The mixture A₂₀B₁₀ in a three-dimensional trap, with Gaussian forces

20 bosons A of mass 3 and ten bosons B of mass 4 move in ℝ³, each with p²/2m + ½mx² (ħ = ω = 1). A pair at distance r has V = −0.4 exp(−r²) for AA, V = 0.2 exp(−r²) for AB and V = 0.2 exp(−r²) for BB. E is the ground-state energy.

Bounds, including those on the pairs' levels, are rounded outwards (lower ones down, upper ones up). The gap and percentages come from the printed numbers.

The total mass is 60 + 40 = 100. Post's identity makes H − 3/2 a sum of pair terms ½wp² + ½kr² + V, with k = mm′/100 and w = (m + m′)²/(100mm′). Bazley's projection certifies their levels.
pair | number | k | w | √(wk) | first order | level ≥
AA | 190 | 9/100 | 1/25 | 0.06000 | 0.0900 − 0.1859 | −0.1509
AB | 200 | 3/25 | 49/1200 | 0.07000 | 0.1050 + 0.1004 | 0.1878
BB | 45 | 4/25 | 1/25 | 0.08000 | 0.1200 + 0.1089 | 0.2139
So E ≥ 1.5 − 190 × 0.1509 + 200 × 0.1878 + 45 × 0.2139 = 20.0145.

The internal kinetic energy of A₂₀ and B₁₀ can be reshared, since any normalized mix of pᵢ − P/N, pⱼ − P′/N′ and two species' relative momentum is conjugate to r, with P and P′ their total momenta. A share s from N bosons of total mass M gives like pairs w = 4s/M, and n unlike pairs √w = Σ√(s(N − 1)²/Mn) + √((M + M′)²/100MM′n). A gives 0.965 (was 3/5) to AA and 0.035 (was 2/5) to AB; B gives 0.453 (was 3/5) to AB and 0.547 (was 2/5) to BB (0.57 s to optimize).
pair | w, rounded down | √(wk) | first order | level ≥
AA | 0.965 × 1/15 ≥ 0.064333 | 0.07609 | 0.1141 − 0.1596 | −0.0954
AB | [√(0.035 × 361/12000) + √(0.453 × 81/8000) + √(1/4800)]² ≥ 0.013134 | 0.0396999 | 0.0595 + 0.1303 | 0.1616
BB | 0.547 × 1/10 ≥ 0.054700 | 0.09355 | 0.1403 + 0.1003 | 0.2276
Now E ≥ 1.5 − 190 × 0.0954 + 200 × 0.1616 + 45 × 0.2276 = 25.9360.

From above take exp(−½Σar²), with a = 0.24 for AA, 0.044 for AB and 0.13 for BB. A pair has ⟨r²⟩ = (3/2)R and ⟨exp(−r²)⟩ = (1 + R)^(−3/2), where R is its resistance in a network of conductances a. Modes within A have stiffness 20 × 0.24 + 10 × 0.044 = 5.24 and within B have stiffness 20 × 0.044 + 10 × 0.13 = 2.18. Energies are rounded up.
pair | R | (3/4)a(1/m + 1/m′) | (3/4)kR | ⟨V⟩ | all such pairs
AA | 2/5.24 ≈ 0.38168 | 0.12000 | 0.02577 | −0.24629 | −19.09880
AB | (19/20)/5.24 + (9/10)/2.18 + 1/8.800 ≈ 0.7078 | 0.01925 | 0.06371 | 0.08962 | 34.51600
BB | 2/2.18 ≈ 0.91743 | 0.04875 | 0.11010 | 0.07533 | 10.53810
With the centre of mass, E ≤ 27.4553.

So 25.9360 ≤ E ≤ 27.4553. The gap 1.5193 is 2.2% of the trial state's Σ|⟨V⟩| = 68.1, and resharing closed 80% of Post's. Gaussians of the unrounded widths overshoot the reshared levels by totals of 0.2459 for AA, 1.1295 for AB and 0.1146 for BB, leaving 0.0293 for the trial state's extra kinetic energy and rounding. Attraction wins, as E is below the free 45.

Changing only AB gives:
V for AB | A's share to AB | Post | reshared | upper
−0.2 exp(−r²) | 0.241 | −19.366 | −17.013 | −16.426
0.1 exp(−r²) | 0.06 | 12.634 | 17.453 | 17.939
0.4 exp(−r²) | 0.047 | 30.134 | 35.896 | 42.574